Band bottom of an orthorhombic array of antidots with space group Pnnm

A particle in the infinite continuum has H = −∇²/(4π²) + V. The cell is spanned by perpendicular vectors of lengths 1, 1.25 and 1.5. With centres in fractional coordinates, V = 0.8 in balls of radius 0.14 centred at (0.15, 0.85, 0.15), (0.15, 0.85, 0.85), (0.35, 0.35, 0.35), (0.35, 0.35, 0.65), (0.65, 0.65, 0.35), (0.65, 0.65, 0.65), (0.85, 0.15, 0.15) and (0.85, 0.15, 0.85); and V = 0 elsewhere. Bound its least energy E₀.

Bounds are rounded outwards (lower ones down, upper ones up), and each term in a sum's upper bound is rounded up. Percentage widths come from the printed numbers.

The balls fill f = 8×(4π/3)×0.14³/1.875 ≈ 0.04904124 of the cell. So ⟨V⟩ ≈ 0.03923299, its variance is σ² ≈ 0.029847, and 0 ≤ E₀ ≤ 0.03924. Wave vectors are listed in the reciprocal basis, so exp(2πi G·r) is periodic for integers G = (h, j, l), and |G|² = h² + 0.64j² + (4/9)l². The ground state is periodic, and every wave but the constant has kinetic energy t = |G|² ≥ 4/9. Temple's bound is ⟨V⟩ − σ²/(4/9 − ⟨V⟩) ≥ −0.0345, no better than min V. Capping all those t at 4/9 lowers H to 4/9 + V minus 4/9 times the projector on the constant. So E is a lower bound if 4/9 + V − E is positive, with harmonic mean at least 4/9. At E = 0.01417 that mean is 1/(0.04904124/(4/9 + 0.78583) + 0.95095876/(4/9 − 0.01417)) ≈ 0.444448.

The Fourier coefficients are V(G) = V f F S, where F = 3(sin x − x cos x)/x³ at x = 2π|G| × radius, and S is the mean of exp(−2πi G·r) over the centres. Let w sum |V(G)|² over a set of equivalent G, so that by Parseval the w total σ². Among the first shells, it vanishes for (0, 0, 1), (0, 1, 0) and (1, 0, 0). Off the constant, H ≥ t, so by the Schur complement any E below 4/9 with Σ w/(t − E) ≤ ⟨V⟩ − E is a lower bound. Try E = 0.02601, with F and w calculated from unrounded values:

G | count | t | x | F | S | w | w/(t − 0.02601) ≤
(0, 1, 1) | 4 | 244/225 | 0.92 | 0.919 | 0.345 | 0.0006201 | 0.000586
(1, 0, 1) | 4 | 13/9 | 1.06 | 0.893 | 0.345 | 0.0005855 | 0.000413
(1, 1, 0) | 4 | 1.64 | 1.13 | 0.879 | 0.345 | 0.0005675 | 0.000352
(0, 0, 2) | 2 | 16/9 | 1.17 | 0.869 | −0.309 | 0.0002220 | 0.000127
(1, 1, 1) | 8 | 469/225 | 1.27 | 0.848 | 0.385 | 0.001310 | 0.000637

The remaining 0.026542, or 89% of σ², has t ≥ 544/225 and adds at most 0.011098. The total, 0.013213, is under ⟨V⟩ − E ≥ 0.013222, so E₀ ≥ 0.02601, which beats 0.01417.

Now keep all waves below t = Λ, and write [g] for a function's matrix in them. Schur's bound subtracts ([V²] − [V]²)/(Λ − E) from [V]. Capping the kinetic energy at Λ replaces [V] by [1/(Λ + V − E)]⁻¹ − Λ + E, since a positive g is at least [1/g]⁻¹. Either way, E is a lower bound if t plus that matrix has no eigenvalue below E.

waves | Λ | Ritz (upper) | Schur | capped | width/(⟨V⟩ − E₀) | time
1 | 4/9 | 0.040 | −0.025 | 0.014 | 566% | 4 ms
15 | 1.64 | 0.039 | 0.021 | 0.026 | 283% | 5 ms
51 | 3.56 | 0.0372 | 0.0303 | 0.0314 | 126% | 9 ms
151 | 7.20 | 0.0353 | 0.0335 | 0.0335 | 39% | 36 ms
405 | 13.8 | 0.03472 | 0.03421 | 0.03422 | 11% | 0.3 s
961 | 25.3 | 0.03464 | 0.03441 | 0.03441 | 5.0% | 2.5 s

So 0.03441 ≤ E₀ ≤ 0.03464. The table's percentages take ⟨V⟩ − E₀ as 0.00459299. From 151 waves on, the width falls about as Λ^−1.6. The Ritz state has kinetic energy 0.0041, and 3.8% of its weight in the balls, which fill 4.9%.

Second-order perturbation theory has Σw/t ≈ 0.0005718 + 0.0004053 + 0.0003460 + 0.0001249 + 0.0006285, plus at most 0.010978. Its energy, in [0.02617, 0.03716], isn't placed on either side of E₀ by these bounds.

At other strengths:

V scaled by | ⟨V⟩ | capped, one wave | E₀ from 405 waves
−1 | −0.03923 | −0.39924 | [−0.04576, −0.04496]
0.25 | 0.00981 | 0.00683 | [0.009464, 0.009502]
1 | 0.03923 | 0.01417 | [0.03422, 0.03472]
4 | 0.15693 | 0.01923 | [0.0982, 0.1028]